Weighted cluster bounds for the extended Hubbard model on the square lattice of coupled ladders at n = 1

Spin-½ electrons move on an infinite two-dimensional lattice with sites A and B in each cell. Each cell's bonds, with the far end's cell offset in brackets, are of three types:
  α (in ladders): A–B, with t = 1, V = 3
  β (in ladders): A–A(0,1), B–B(0,1), with t = 1, V = 3
  γ (between ladders): B–A(1,0), with t = 0.3, V = 0.9
Each site has four bonds.

  H = Σ_bonds [−t T_ij + V q_i q_j] + Σ_sites (U/2) q_i²,

with T_ij = Σ_σ (c†_iσ c_jσ + h.c.) and q_i = n_i − 1. Here U = 2. There is n = 1 electron per site, and e is the ground-state energy per site. How well do clusters of 2 to 8 sites bound e from below?

Bounds are rounded outwards (lower ones down, upper ones up), and levels are rounded down unless marked “about”. Unless stated otherwise, gaps and percentages come from the printed numbers.

Single bonds. Sharing each site's terms equally among its bonds writes H as a sum of two-site operators h.
  α, 1 per cell: h = −T_12 + 3 q_1 q_2 + 0.25(q_1² + q_2²). With N = 0 to 4 electrons the lowest levels are 3.5, −0.75, −1.25 − 0.25√89 ≥ −3.6085, −0.75 and 3.5.
  β, 2 per cell: the same h as α.
  γ, 1 per cell: h = −0.3 T_12 + 0.9 q_1 q_2 + 0.25(q_1² + q_2²). The levels are 1.4, −0.05, −0.2 − 0.2√10 ≥ −0.8325, −0.05 and 1.4.
The minima add, so e ≥ [−3.6085 + 2 × (−3.6085) − 0.8325]/2 = −5.8290.

Upper bounds come from trial states. Uncorrelated sites, filled at random so as to minimize just the on-site terms, have energy 0. A Hartree–Fock state in a doubled cell (densities that differ by up to 1.95 on equivalent sites) gives e ≤ −4.15419. Separate strips holding 3/4 of the bonds, in matrix-product states of bond dimension 50, give e ≤ −3.72584. A gap is the distance from a lower bound to −4.15419, relative to the energy 4.15419 gained over the uncorrelated sites.

Anderson's clusters. Averaging a ground state over the lattice's symmetries keeps its energy and gives equivalent terms equal means. All sites are equivalent. So if a cluster operator h has the same total coefficient, for each type of term, as one cell of H, then 2e = ⟨h⟩, which is at least the lowest level λ of h over all sectors of particle number and Sᶻ. Particle–hole symmetry makes a chemical potential unnecessary. A cluster's means refer to the lowest state of h, or to a mixture if there are several. Several clusters (I, II, …) may share h, and then their λ add. In equal sharing, each of them counts once for every symmetric copy that it has per cell. The table gives the lower bound on e when each total is shared equally, and when the shares are optimized. Sites are named by position, so B10 is site B of cell (1,0).
row | sites | shape | bonds | largest sector | equal weights | optimized | gap | seconds
(a) | A00 B00 A01; B00 B01 A10 | path; path | 1α 1β; 1β 1γ | 9 | −4.66779 | −4.50034 | 8.3% | 0.1
(b) | A00 B00 B01 A10 | star | 1α 1β 1γ | 36 | −4.51633 | −4.42445 | 6.5% | <0.1
(c) | A00 B00 A01 B01 A10 | 4-ring, one dangling site | 2α 2β 1γ | 100 | −4.38960 | −4.36562 | 5.1% | 0.2
(d) | B00 A01 B01 B02 A11 | star | 1α 2β 1γ | 100 | −4.28148 | −4.17294 | 0.45% | 0.1
(e) | A00 B00 A01 B01 A10 A11 | two 4-rings | 2α 3β 2γ | 400 | −4.43713 | −4.36050 | 5.0% | 0.6
(f) | A00 B00 A01 B01 B02 A11 | 4-ring, two dangling sites | 2α 3β 1γ | 400 | −4.28385 | −4.16737 | 0.32% | 1
(g) | A00 B00 A01 B01 A02 B02 A11 | two 4-rings, one dangling site | 3α 4β 1γ | 1225 | −4.25153 | −4.16166 | 0.18% | 2
(h) | A00 B00 A01 B01 A02 B02 A10 A11 | three 4-rings | 3α 5β 2γ | 4900 | −4.29796 | −4.16158 | 0.18% | 44
(i) | B01 A10 B10 A11 B11 A12 B12 A21 | two 4-rings, two dangling sites | 3α 4β 2γ | 4900 | −4.23635 | −4.15905 | 0.12% | 6
With equal weights (e), (f) and (h) each lose to some smaller cluster. Optimized, (d) with 5 sites beats every equal-weight row. At equal size, optimized (d) beats (c), (f) beats (e) and (i) beats (h) despite having fewer bonds.

Number the sites as listed, from 1. Row (a) has bonds α 12, β 13 in I and β 12, γ 13 in II. Its optimized weights round to
  h on I = −T_12 − 1.54 T_13 − 3.54 q_1² + 2.22 q_2² + 2.86 q_3² + 3 q_1 q_2 + 4.62 q_1 q_3.
  h on II = −0.46 T_12 − 0.3 T_13 − 1.06 q_1² + 0.86 q_2² + 0.66 q_3² + 1.38 q_1 q_2 + 0.9 q_1 q_3.
With 0, 1, 2, … electrons the lowest levels are about 9.16, 1.04, −6.927, −6.931, −6.927, 1.04, 9.16 on I; 2.74, 0.31, −2.073, −2.069, −2.073, 0.31, 2.74 on II. The proved minima give e ≥ [−6.93062 − 2.07339]/2 ≥ −4.50201. A separate certificate, not shown, has less rounded coefficients, and its own minima over all particle numbers give −4.50034.

Row (d) has bonds α 23, β 13 34, γ 35. Its optimized weights round to
  h = −T_23 − 2(T_13 + T_34)/2 − 0.3 T_35 + 5.19(q_1² + q_4²)/2 + 2.6 q_2² − 6.66 q_3² + 0.87 q_5² + 3 q_2 q_3 + 6(q_1 q_3 + q_3 q_4)/2 + 0.9 q_3 q_5.
The levels are about 11.90, 5.38, −8.346, −8.346, −8.14, −8.346, −8.14, −8.346, −8.346, 5.38, 11.90. The proved minimum gives e ≥ −8.34639/2 ≥ −4.17320. A separate certificate with less rounded coefficients gives −4.17294.

Row (f) has bonds α 12 34, β 13 24 45, γ 46. Its optimized weights round to
  h = −0.05 T_12 − 0.95 T_34 − 0.05 T_13 − 0.96 T_24 − 0.99 T_45 − 0.3 T_46 + 2.97 q_2² + 2.52 q_3² − 6.8 q_4² + 2.45 q_5² + 0.86 q_6² + 0.09 q_1 q_2 + 2.91 q_3 q_4 + 0.1 q_1 q_3 + 3.38 q_2 q_4 + 2.52 q_4 q_5 + 0.9 q_4 q_6.
The levels are about 11.90, 5.11, −7.94, −8.14, −8.335, −8.330, −8.323, −8.330, −8.335, −8.14, −7.94, 5.11, 11.90. The proved minimum gives e ≥ −8.33514/2 = −4.16757. A separate certificate with less rounded coefficients gives −4.16737.

Row (i) has bonds α 23 45 67, β 24 35 46 57, γ 14 58. In its certificate, h is the sum over rows of the coefficient times the average of the operators.
operators | equal share | mean at equal shares (uncertified) | optimized coefficient, rounded
T_ij on α bonds, total −1:
  T_23, T_67 | 2/3 | 0.37 | −0.19
  T_45 | 1/3 | 0.16 | −0.81
q_i², total 2:
  q_1², q_8² | 1/4 | 1.00 | 0.87
  q_2², q_3², q_6², q_7² | 1/2 | 0.96 | 0.87
  q_4², q_5² | 1/4 | 0.96 | 0.26
q_i q_j on α bonds, total 3:
  q_2 q_3, q_6 q_7 | 2/3 | −0.94 | −2.42
  q_4 q_5 | 1/3 | −0.91 | 5.42
The terms that leave no choice add −2(T_24 + T_35 + T_46 + T_57)/4 − 0.3(T_14 + T_58)/2 + 6(q_2 q_4 + q_3 q_5 + q_4 q_6 + q_5 q_7)/4 + 0.9(q_1 q_4 + q_5 q_8)/2.
The levels are about 11.90, 2.03, −6.42, −7.14, −7.74, −8.18, −8.276, −8.316, −8.318, −8.316, −8.276, −8.18, −7.74, −7.14, −6.42, 2.03, 11.90. The proved minimum gives e ≥ −8.31814/2 = −4.15907. A separate certificate with less rounded coefficients gives −4.15905. Equal weights let ⟨T_23⟩ exceed ⟨T_45⟩ by 0.21, and the optimum brings both to about 0.27.

Reweighting (i) gains 0.07730, or 94% of its gap at equal weights. By the unrounded bounds of separate runs, reweighting only q_i q_j gives 20% of that gain, only T_ij gives 13% and only q_i² gives 11%. Reweighting all but q_i q_j gives 86%, all but T_ij gives 60% and all but q_i² gives 93%.

The gap 0.00486 of (i) splits among the terms of H by the difference of their uncertified means:
term | coefficient per site | mean in the bound | in the best trial state | part of the gap
T_ij on α bonds | −0.5 | 0.26839 | 0.25887 | 0.00476
T_ij on β bonds | −1 | 0.27493 | 0.26162 | 0.01331
T_ij on γ bonds | −0.15 | 0.07357 | 0.06784 | 0.00086
q_i² | 1 | 0.97150 | 0.97354 | 0.00204
q_i q_j on α bonds | 1.5 | −0.95211 | −0.95545 | −0.00501
q_i q_j on β bonds | 3 | −0.95251 | −0.95563 | −0.00936
q_i q_j on γ bonds | 0.45 | −0.94376 | −0.94765 | −0.00175
These approximate parts add up to 0.00485.

Result: −4.15905 ≤ e ≤ −4.15419, a gap of 0.12%. The lower bound comes from the separate certificate for row (i).